A ground-state bootstrap for a spin-½ chain with XIX, YYZ and ZZ terms

Each site n ∈ ℤ has a spin ½, with Pauli matrices Xₙ, Yₙ, Zₙ, and

H = Σₙ [XₙXₙ₊₂ − 0.5 YₙYₙ₊₁Zₙ₊₂ − 1.5 ZₙZₙ₊₁].

Without a trial state, bound ⟨ZₙZₙ₊₁⟩ and the energy per site, e, in every translation-invariant ground state.

Bounds are rounded outwards (lower ones down, upper ones up). Widths and percentages come from the printed bounds.

A ground state is stationary and no local operator A can lower its energy, so ⟨[H, A]⟩ = 0 and ⟨A†[H, A]⟩ ≥ 0. Here

[H, Xₙ] = 2i(−1.5Zₙ₋₁Yₙ − 1.5YₙZₙ₊₁ − 0.5Yₙ₋₂Yₙ₋₁Yₙ + 0.5Yₙ₋₁ZₙZₙ₊₁ + 0.5ZₙYₙ₊₁Zₙ₊₂),
[H, Yₙ] = 2i(1.5Zₙ₋₁Xₙ + 1.5XₙZₙ₊₁ + Xₙ₋₂Zₙ + ZₙXₙ₊₂ + 0.5Yₙ₋₂Yₙ₋₁Xₙ),
[H, Zₙ] = 2i(−Xₙ₋₂Yₙ − YₙXₙ₊₂ − 0.5Yₙ₋₁XₙZₙ₊₁ − 0.5XₙYₙ₊₁Zₙ₊₂).

A semidefinite program over locally translation-invariant density matrices on four spins gives only ⟨ZₙZₙ₊₁⟩ ≥ −1. Each line adds one equation, or the real part of one inequality, rescaled and with its strings translated to the origin. It was picked for its gain and brevity, from up to 12 violated ones tried at that step. Its value at the previous optimum and the program's new bound follow.
- A = Y₂ − iZ₁X₂: ⟨6Z₁Z₂ − 4X₁X₃ − 3Z₁Z₃ + Y₁Y₂Z₃⟩ ≥ 3 (was −9.00), and now ⟨ZₙZₙ₊₁⟩ ≥ −0.291.
- A = 3X₁X₂ − Y₁Y₂: ⟨30Z₁Z₂ − 4X₁X₃ + 18Z₁Z₃ + 10Y₁Y₂Z₃ + 3Y₁Y₂Z₄⟩ ≥ 0 (was −8.93), and now ⟨ZₙZₙ₊₁⟩ ≥ −0.189.
- A = X₁Y₂: ⟨Z₁Z₃ + 5X₁X₂Z₃ − 3Z₁Y₂Y₃ + 2X₁Z₂X₄ − Y₁Y₂Y₃Y₄⟩ = 0 (was 2.56), and now ⟨ZₙZₙ₊₁⟩ ≥ −0.170.
- A = 2X₂ + iZ₁Y₂: ⟨30Z₁Z₂ − 8X₁X₃ − 12Z₁Z₃ + 4X₁X₂Z₃ + 13Y₁Y₂Z₃⟩ ≥ 12 (was 5.59), and now ⟨ZₙZₙ₊₁⟩ ≥ −0.095.

Starting afresh from e ≤ 1.803:
- A = Y₂ − iZ₁X₂: ⟨6Z₁Z₂ − 4X₁X₃ − 3Z₁Z₃ + Y₁Y₂Z₃⟩ ≥ 3 (was −10.21), and now e ≤ 0.021.
- A = 2X₁X₂ − Y₁Y₂: ⟨15Z₁Z₂ − 4X₁X₃ + 12Z₁Z₃ + 5Y₁Y₂Z₃ + 2Y₁Y₂Z₄⟩ ≥ 0 (was −12.24), and now e ≤ −0.441.
- A = X₁Y₂ + Y₁X₂: ⟨6Z₁Z₂ − 4X₁X₃ + 6Z₁Z₃ − X₁X₂Z₃ + 3Y₁Y₂Z₃ + Y₁Y₂Z₄⟩ ≥ 0 (was −0.87), and now e ≤ −0.449.
The short conditions tried left ⟨ZₙZₙ₊₁⟩ ≤ 1 almost or wholly unchanged.

The state may be averaged over complex conjugation and over the Pauli strings that commute with H, which settles many equations. With the remaining ones that fit the window (for single strings A within it), and the inequalities of all A on k adjacent spins, the bounds are as follows. Widths are those of e, relative to the estimate |e| ≈ 1.61623 from the trial state below.

spins | k | equations | ⟨ZₙZₙ₊₁⟩ | e | width / |e| | time
3 | 1 | 0 | −0.448 to 1 | −2.001 to 0.001 | 124% | 0.05 s
4 | 2 | 2 | −0.056 to 0.997 | −1.803 to −0.552 | 77% | 0.1 s
5 | 3 | 4 | 0.235 to 0.951 | −1.638 to −0.895 | 46% | 0.3 s
6 | 4 | 18 | 0.394 to 0.946 | −1.634 to −1.115 | 32% | 6 s

A matrix-product state of bond dimension 32 has ⟨ZₙZₙ₊₁⟩ = 0.9238 and proves e ≤ −1.61623. On six spins:

conditions | ⟨ZₙZₙ₊₁⟩
equations only | −0.946 to 0.946
equations, k = 1 | −0.227 to 0.946
equations, k = 2 | 0.018 to 0.946
equations, k = 3 | 0.282 to 0.946
equations, k = 4 | 0.394 to 0.946
e ≤ −1.61623 only | 0.794 to 0.959
equations, k = 4, e ≤ −1.61623 | 0.845 to 0.932

The interval from commutators, of width 0.552, is 3.3 times wider than the one from the trial energy, of width 0.165. On six spins positivity alone gives e ≥ −1.634, and commutators add nothing to these digits. Without a trial state, the best bounds are 0.394 ≤ ⟨ZₙZₙ₊₁⟩ ≤ 0.946 and −1.634 ≤ e ≤ −1.115. They come from the first table's row for six spins. The programs' certificates are not printed.